Lattice gas on the Shastry–Sutherland lattice, with V₁, V₂, V₅, W₁ and W₂

The infinite Shastry–Sutherland lattice has sites (1,−2), (−2,−1), (2,1), (−1,2), repeated with periods (6,0) and (0,6), with metric R² = x² + y². Each site has an occupation n = 0 or 1, and H = Σ V nᵢnⱼ + Σ W nᵢnⱼnₖ, counting each pair once, with couplings labelled by symmetry class. W₁ acts on every image of the triangle (2,1), (−1,2), (1,4) (1 per site). W₂ acts on every image of the right triangle (1,−2), (2,1), (−1,2) (2 per site).

class | R² | example | pairs per site
1 | 8 | (4,−1) to (2,1) | 1/2
2 | 10 | (2,1) to (−1,2) | 2
5 | 34 | (1,−2) to (−4,1) | 2

Bound the least energy per site E₀ at each density θ from 0 to 1, for (V₁, V₂, V₅, W₁, W₂) = (6, 4, 1, −1, 1), (10, 4, 2, 2, 1), (6, 4, 6, 1, 1), (12, 9, −1, 3, 3) and (10, 3, 2, 2, −2).

With spatial averages θ = ⟨n⟩, P = ⟨nᵢnⱼ⟩ and T = ⟨nᵢnⱼnₖ⟩, the energy per site is E = (1/2)V₁P₁ + 2V₂P₂ + 2V₅P₅ + W₁T₁ + 2W₂T₂. An inequality that holds in every state of a small cluster can be averaged over all the cluster's symmetry images. That makes it a linear constraint on these moments in any configuration, periodic or not. Below, a, b, c, … are the values on a cluster's sites, in order, and brackets give the classes of their pairs. Coexisting domains of two structures attain the chord between their points (θ, E). Kanamori's method proves a chord to be E₀ by writing E minus the chord as a sum of nonnegative terms.

For (6, 4, 1, −1, 1), E = 3P₁ + 8P₂ + 2P₅ − T₁ + 2T₂. A search of periodic cells suggests these structures, with moments (θ, P₁, P₂, P₅, T₁, T₂):
I: the empty lattice; (0, 0, 0, 0, 0, 0); E = 0
II: particles only where x + y ≡ 1 mod 3 (4-site cell); (1/4, 0, 0, 0, 0, 0); E = 0
III: particles only where y ≡ 1, 5 mod 9 (12-site cell); (1/3, 0, 0, 1/6, 0, 0); E = 1/3
IV: particles only where x ≡ 0 mod 2 (4-site cell); (1/2, 1/2, 0, 0, 0, 0); E = 3/2
V: vacancies only where x − y ≡ 2 mod 3 (4-site cell); (3/4, 1/2, 1/2, 1/2, 1/4, 1/4); E = 27/4
VI: the full lattice; (1, 1, 1, 1, 1, 1); E = 14

On the triangle a (2,1), b (−1,2), c (1,4) [bc in class 1; abc in T₁], L₁ = ⟨bc(1−a)⟩ = P₁ − T₁ ≥ 0.
Chord I–II is exact, as E = L₁ + 2P₁ + 8P₂ + 2P₅ + 2T₂ ≥ 0.
On the 4-site cluster a (4,−1), b (2,1), c (−1,2), d (1,4) [ab, cd in class 1; bc, bd in 2; ac, ad in 5], the integer N = a+b+c+d has ⟨N⟩ = 4θ and ⟨N²⟩ = 4θ + 4P₁ + 4P₂ + 4P₅, so (N−1)(N−2) ≥ 0 gives L₂ = 1 − 4θ + 2P₁ + 2P₂ + 2P₅ ≥ 0.
Chord II–III is exact, as E − (4θ − 1) = L₁ + L₂ + 6P₂ + 2T₂ ≥ 0.
On (2,1), (−1,2), (1,4) [bc in 1; ab, ac in 2; abc in T₁], L₃ = ⟨(1−a)(1−b)(1−c)⟩ = 1 − 3θ + P₁ + 2P₂ − T₁ ≥ 0.
Chord III–IV is exact, as E − (7θ − 2) = L₂ + L₃ + 4P₂ + 2T₂ ≥ 0.
On (2,1), (−1,2) [in class 2], L₄ = ⟨(1−a)(1−b)⟩ = 1 − 2θ + P₂ ≥ 0.
On the sites of L₂, N = a+b+c+d has ⟨N⟩ = 4θ and ⟨N²⟩ = 4θ + 4P₁ + 4P₂ + 4P₅, so (N−2)(N−3) ≥ 0 gives L₅ = 3 − 8θ + 2P₁ + 2P₂ + 2P₅ ≥ 0.
On the square a (1,−2), b (−2,−1), c (2,1), d (−1,2), add these lines, whose means follow the arrows:
  −(a + b + c + d) → −4θ
  abc + abd + acd + bcd → 4T₂
Over 2⁴ states the least sum is −2, so L₆ = 1 − 2θ + 2T₂ ≥ 0.
Chord IV–V is exact, as E − (21θ − 9) = L₃ + 4L₄ + L₅ + L₆ ≥ 0.
On (1,−2), (−4,1) [in class 5], L₇ = ⟨(1−a)(1−b)⟩ = 1 − 2θ + P₅ ≥ 0.
On (4,−1), (2,1) [in class 1], L₈ = ⟨(1−a)(1−b)⟩ = 1 − 2θ + P₁ ≥ 0.
On (1,−2), (2,1), (−1,2) [ab, bc in class 2; abc in T₂], L₉ = ⟨b(1−a)(1−c)⟩ = θ − 2P₂ + T₂ ≥ 0.
Chord V–VI is exact, as E − (29θ − 15) = L₃ + 10L₄ + 2L₇ + 2L₈ + 2L₉ ≥ 0.

So at chemical potential μ the ground state has θ = 1/4 for 0 < μ < 4, θ = 1/3 for 4 < μ < 7, θ = 1/2 for 7 < μ < 21 and θ = 3/4 for 21 < μ < 29. A linear program at fixed θ also bounds E₀, starting from the range that the one-site moment leaves each term alone (Fréchet's inequalities). The table gives its bound at the θ of II, III, IV and V as larger clusters are admitted, and the worst gap there, relative to the 15/8 by which IV beats a random arrangement with the same θ, which has E = 27/8.

θ | 1/4 | 1/3 | 1/2 | 3/4 | gap
each term alone (Fréchet) | −1/4 | −1/3 | −1/2 | 25/4 | 107%
plus L on ≤ 3 sites | 0 | 0 | 3/2 | 27/4 | 18%
plus L on ≤ 4 sites | 0 | 1/3 | 3/2 | 27/4 | 0

For (10, 4, 2, 2, 1), E = 5P₁ + 8P₂ + 4P₅ + 2T₁ + 2T₂. The candidates are:
I: θ = 0, E = 0
II: θ = 1/4, E = 0
III: θ = 1/3, E = 2/3
IV: θ = 1/2, E = 5/2
VII: vacancies only where y ≡ 1, 5 mod 9 (12-site cell); (2/3, 1/3, 1/3, 1/2, 0, 1/6); E = 20/3
V: θ = 3/4, E = 19/2
VI: θ = 1, E = 21

Chord I–II is exact, as E = 5P₁ + 8P₂ + 4P₅ + 2T₁ + 2T₂ ≥ 0.
Chord II–III is exact, as E − (8θ − 2) = 2L₂ + P₁ + 4P₂ + 2T₁ + 2T₂ ≥ 0.
Chord III–IV is exact, as E − (11θ − 3) = 2L₂ + L₃ + 2P₂ + 3T₁ + 2T₂ ≥ 0.
Chord IV–VII is exact, as E − (25θ − 10) = L₃ + 2L₄ + 2L₅ + L₆ + 3T₁ ≥ 0.
On (2,1), (−1,2), (1,4) [ab, ac in class 2; abc in T₁], L₁₀ = ⟨a(1−b)(1−c)⟩ = θ − 2P₂ + T₁ ≥ 0.
Chord VII–V is exact, as E − (34θ − 16) = 8L₄ + 2L₅ + L₆ + L₈ + 2L₁₀ ≥ 0.
Chord V–VI is exact, as E − (46θ − 25) = 16L₄ + 4L₇ + 5L₈ + 2L₉ + 2L₁₀ ≥ 0.
So θ = 1/4 for 0 < μ < 8, θ = 1/3 for 8 < μ < 11, θ = 1/2 for 11 < μ < 25, θ = 2/3 for 25 < μ < 34 and θ = 3/4 for 34 < μ < 46. At θ = 1/2 the linear program's bound, with Fréchet's inequalities always kept, drops from 5/2 to 2 without L₃. No other single L matters there.

For (6, 4, 6, 1, 1), E = 3P₁ + 8P₂ + 12P₅ + T₁ + 2T₂. The candidates are:
I: θ = 0, E = 0
II: θ = 1/4, E = 0
IV: θ = 1/2, E = 3/2
V: θ = 3/4, E = 49/4
VI: θ = 1, E = 26

Chord I–II is exact, as E = 3P₁ + 8P₂ + 12P₅ + T₁ + 2T₂ ≥ 0.
Chord II–IV is exact, as E − (6θ − 3/2) = (3/2)L₂ + 5P₂ + 9P₅ + T₁ + 2T₂ ≥ 0.
On the sites of L₃, ⟨b(1−a)(1−c) + c(1−a)(1−b)⟩ = 2θ − 2P₁ − 2P₂ + 2T₁, so L₁₁ = θ − P₁ − P₂ + T₁ ≥ 0.
Chord IV–V is exact, as E − (43θ − 20) = 5L₄ + 2L₅ + L₆ + 8L₇ + L₁₁ ≥ 0.
Chord V–VI is exact, as E − (55θ − 29) = 13L₄ + 12L₇ + 4L₈ + 2L₉ + L₁₁ ≥ 0.
So θ = 1/4 for 0 < μ < 6, θ = 1/2 for 6 < μ < 43 and θ = 3/4 for 43 < μ < 55.

For (12, 9, −1, 3, 3), E = 6P₁ + 18P₂ − 2P₅ + 3T₁ + 6T₂. The candidates are:
I: θ = 0, E = 0
III: θ = 1/3, E = −1/3
IV: θ = 1/2, E = 3
VII: θ = 2/3, E = 8
VIII: vacancies only where y ≡ 1, 8 mod 12 (8-site cell); (3/4, 1/2, 1/2, 5/8, 1/4, 1/4); E = 13
VI: θ = 1, E = 31

On (4,−1), (−1,2), (1,4) [bc in 1; ab, ac in 5], (b+c−a)(b+c−a−1) ≥ 0 gives L₁₂ = θ + P₁ − 2P₅ ≥ 0.
Chord I–III is exact, as E + θ = L₁₂ + 5P₁ + 18P₂ + 3T₁ + 6T₂ ≥ 0.
On a (1,−2), b (−2,−1), c (2,1), d (−1,2), e (1,4) [ab, ac, bd, cd, ce in 2; ad, bc in a further class 3, with R² = 20; be in 5; abc, acd, bcd in T₂], L₁₃ = ⟨2b(1−c)(1−e) + 2ce(1−b) + abd(1−c) + (1−a)(1−b)(1−c)(1−d)⟩ = 1 − 2θ + 6P₂ − 2P₅ − 3T₂ ≥ 0.
Chord III–IV is exact, as E − (20θ − 7) = 6L₃ + L₁₃ + 9T₁ + 9T₂ ≥ 0.
On a (1,−2), b (4,−1), c (2,1), d (−1,2) [bc in 1; cd in 2; bd in 5; abc in T₁; acd in T₂], L₁₄ = ⟨ab(1−d) + b(1−a)(1−c)(1−d) + cd(1−a)(1−b)⟩ = θ − P₁ + P₂ − P₅ + T₁ − T₂ ≥ 0.
Chord IV–VII is exact, as E − (30θ − 12) = 8L₃ + 4L₆ + 2L₁₄ + 9T₁ ≥ 0.
Chord VII–VIII is exact, as E − (60θ − 32) = 24L₄ + 3L₆ + 5L₈ + 3L₁₀ + L₁₂ ≥ 0.
Chord VIII–VI is exact, as E − (72θ − 41) = 36L₄ + 5L₈ + 6L₉ + 3L₁₀ + L₁₂ ≥ 0.
So θ = 1/3 for −1 < μ < 20, θ = 1/2 for 20 < μ < 30, θ = 2/3 for 30 < μ < 60 and θ = 3/4 for 60 < μ < 72. At θ = 2/3 the linear program's bound drops from 8 to 7 without L₆. No other single L matters there.

For (10, 3, 2, 2, −2), E = 5P₁ + 6P₂ + 4P₅ + 2T₁ − 4T₂. The candidates are:
I: θ = 0, E = 0
II: θ = 1/4, E = 0
IX: particles only where 4x + 3y ≡ 1, 2, 7, 10, 14, 17, 22, 23 mod 30 (20-site cell); (2/5, 0, 1/5, 1/10, 0, 1/5); E = 4/5
X: particles only where 3x − y ≡ 1, 11 mod 12 (8-site cell); (1/2, 0, 1/4, 1/4, 0, 1/4); E = 3/2
XI: vacancies only where x − y ≡ 1, 11 mod 12 (8-site cell); (3/4, 1/2, 1/2, 1/2, 1/4, 1/2); E = 6
VI: θ = 1, E = 13

On (1,−2), (2,1), (−1,2) [ab in class 2; abc in T₂], L₁₅ = ⟨ab(1−c)⟩ = P₂ − T₂ ≥ 0.
Chord I–II is exact, as E = 4L₁₅ + 5P₁ + 2P₂ + 4P₅ + 2T₁ ≥ 0.
On a (−2,−1), b (4,−1), c (−4,1), d (2,1), e (−1,2), f (1,4), add:
  −(a + b + e + f) → −4θ
  ac + bd + ef → 3P₁
  ae + de → 2P₂
  af + be + bf + cf → 4P₅
  ab − cd → 0, in a further class 6, with R² = 36
  −def → −T₁
  −ade → −T₂
Over 2⁶ states the least sum is −1, so L₁₆ = 1 − 4θ + 3P₁ + 2P₂ + 4P₅ − T₁ − T₂ ≥ 0.
Chord II–IX is exact, as E − ((16/3)θ − 4/3) = (2/3)L₂ + (10/3)L₁₅ + (2/3)L₁₆ + (5/3)P₁ + (8/3)T₁ ≥ 0.
Chord IX–X is exact, as E − (7θ − 2) = 2L₂ + L₁₀ + 4L₁₅ + P₁ + T₁ ≥ 0.
On a (1,−2), b (4,−1), c (2,1), d (−1,2) [bd in class 5; abc in T₁; acd in T₂], L₁₇ = ⟨abc(1−d) + ad(1−b)(1−c) + d(1−a)(1−b)⟩ = θ − P₅ + T₁ − T₂ ≥ 0.
Chord X–XI is exact, as E − (18θ − 15/2) = (5/2)L₅ + L₁₀ + 3L₁₅ + L₁₇ ≥ 0.
Chord XI–VI is exact, as E − (28θ − 15) = 6L₄ + 4L₇ + 5L₈ + 2L₁₀ + 4L₁₅ ≥ 0.
So θ = 1/4 for 0 < μ < 16/3, θ = 2/5 for 16/3 < μ < 7, θ = 1/2 for 7 < μ < 18 and θ = 3/4 for 18 < μ < 28. At θ = 1/2 the linear program's bound drops from 3/2 to 4/3 without L₁₀ and 14/13 without L₁₅. No other single L matters there.

The searches whose results were kept took 0.9 s.